Local energies for the quantum Fredrickson–Andersen model on an open chain of four sites

The bonds ⟨ij⟩ are 1–2, 2–3, 3–4. Each site is 0 or 1 (excited, at energy δ), and at least one is excited. A site flips with amplitude −g times its number of excited neighbours. Enclose the lowest eigenvalue E₀ for
  (a) g = 2 on sites 1, 4 and 1 elsewhere; δ = 1 on sites 1, 4 and −4 elsewhere
  (b) g = 1; δ = 2

Bounds are rounded outwards (lower ones down, upper ones up). Percentages come from the rounded numbers as printed.

(a) No off-diagonal element is positive, so by Perron–Frobenius some ground state is nonnegative and has every symmetry. Up to the site permutation (1 4)(2 3), the amplitudes (with their weights) are ψ₁ on 1000 (2), ψ₂ on 0100 (2), ψ₃ on 1100 (2), ψ₄ on 1010 (2), ψ₅ on 1001 (1), ψ₆ on 0110 (1), ψ₇ on 1110 (2), ψ₈ on 1101 (2), ψ₉ on 1111 (1). The weight w counts the configurations that share an amplitude. H is symmetric for the squared norm Σ wψ², and ⟨H⟩ = Σ wψ(Hψ)/Σ wψ². On the amplitudes, H acts as
  (Hψ)₁ = ψ₁ − ψ₃
  (Hψ)₂ = −4ψ₂ − 2ψ₃ − ψ₆
  (Hψ)₃ = −ψ₁ − 2ψ₂ − 3ψ₃ − ψ₇
  (Hψ)₄ = −3ψ₄ − 2ψ₇ − 2ψ₈
  (Hψ)₅ = 2ψ₅ − 2ψ₈
  (Hψ)₆ = −2ψ₂ − 8ψ₆ − 4ψ₇
  (Hψ)₇ = −ψ₃ − 2ψ₄ − 2ψ₆ − 7ψ₇ − 2ψ₉
  (Hψ)₈ = −2ψ₄ − ψ₅ − 2ψ₈ − 2ψ₉
  (Hψ)₉ = −4ψ₇ − 4ψ₈ − 6ψ₉
The row sums are 0, −7, −7, −7, 0, −14, −14, −7, −14, so E₀ ≥ −14 (Gershgorin).

For any positive ψ, the lowest level is a weighted average of the entry-by-entry ratios Hψ/ψ, as the overlap of ψ with that nonnegative ground state shows. So the least ratio is a lower bound (Barta), while ⟨H⟩ is an upper bound. ψ = (1, 1, 1, 2, 1, 6, 6, 2, 6) gives Hψ = (0, −12, −12, −22, −2, −74, −71, −21, −68), with ratios of about 0, −12, −12, −11, −2, −12.33, −11.83, −10.5, −11.33. The least gives E₀ ≥ −37/3 ≥ −12.3334, and ⟨H⟩ = (−24 − 24 − 88 − 2 − 444 − 852 − 84 − 408)/(2 + 2 + 2 + 8 + 1 + 36 + 72 + 8 + 36) = −1926/167 ≤ −11.5329.

ψ = (1, 3, 3, 5, 1, 17, 15, 4, 13) gives Hψ = (−2, −35, −31, −53, −6, −202, −178, −45, −154), with ratios of about −2, −11.67, −10.33, −10.6, −6, −11.88, −11.87, −11.25, −11.85. The least gives E₀ ≥ −202/17 ≥ −11.8824, and ⟨H⟩ = (−4 − 210 − 186 − 530 − 6 − 3434 − 5340 − 360 − 2002)/(2 + 18 + 18 + 50 + 1 + 289 + 450 + 32 + 169) = −4024/343 ≤ −11.7317.

Hence −11.8824 ≤ E₀ ≤ −11.7317, a gap of 4.0% of the trial energy's depth below the best unsymmetrized configuration (at −8). Numerically (uncertified) E₀ ≈ −11.7663, so the lower bound has 77% of the slack.

(b) Now
  (Hψ)₁ = 2ψ₁ − ψ₃
  (Hψ)₂ = 2ψ₂ − ψ₃ − ψ₆
  (Hψ)₃ = −ψ₁ − ψ₂ + 4ψ₃ − ψ₇
  (Hψ)₄ = 4ψ₄ − 2ψ₇ − ψ₈
  (Hψ)₅ = 4ψ₅ − 2ψ₈
  (Hψ)₆ = −2ψ₂ + 4ψ₆ − 2ψ₇
  (Hψ)₇ = −ψ₃ − 2ψ₄ − ψ₆ + 6ψ₇ − ψ₉
  (Hψ)₈ = −ψ₄ − ψ₅ + 6ψ₈ − 2ψ₉
  (Hψ)₉ = −2ψ₇ − 4ψ₈ + 8ψ₉
The row sums are 1, 0, 1, 1, 2, 0, 1, 2, 2, so E₀ ≥ 0.

ψ = (2, 5, 3, 3, 2, 5, 3, 2, 2) gives Hψ = (1, 2, 2, 4, 4, 4, 2, 3, 2), with ratios of about 0.5, 0.4, 0.67, 1.33, 2, 0.8, 0.67, 1.5, 1. The least gives E₀ ≥ 2/5 = 0.4, and ⟨H⟩ = (4 + 20 + 12 + 24 + 8 + 20 + 12 + 12 + 4)/(8 + 50 + 18 + 18 + 4 + 25 + 18 + 8 + 4) = 116/153 ≤ 0.7582.

ψ = (8, 20, 11, 7, 3, 17, 9, 4, 5) gives Hψ = (5, 12, 7, 6, 4, 10, 7, 4, 6), with ratios of about 0.625, 0.6, 0.64, 0.86, 1.33, 0.59, 0.78, 1, 1.2. The least gives E₀ ≥ 10/17 ≥ 0.5882, and ⟨H⟩ = (80 + 480 + 154 + 84 + 12 + 170 + 126 + 32 + 30)/(128 + 800 + 242 + 98 + 9 + 289 + 162 + 32 + 25) = 1168/1785 ≤ 0.6544.

Hence 0.5882 ≤ E₀ ≤ 0.6544, a gap of 4.9% of the trial energy's depth below the best unsymmetrized configuration (at 2). Numerically E₀ ≈ 0.6441, so the lower bound has 84% of the slack.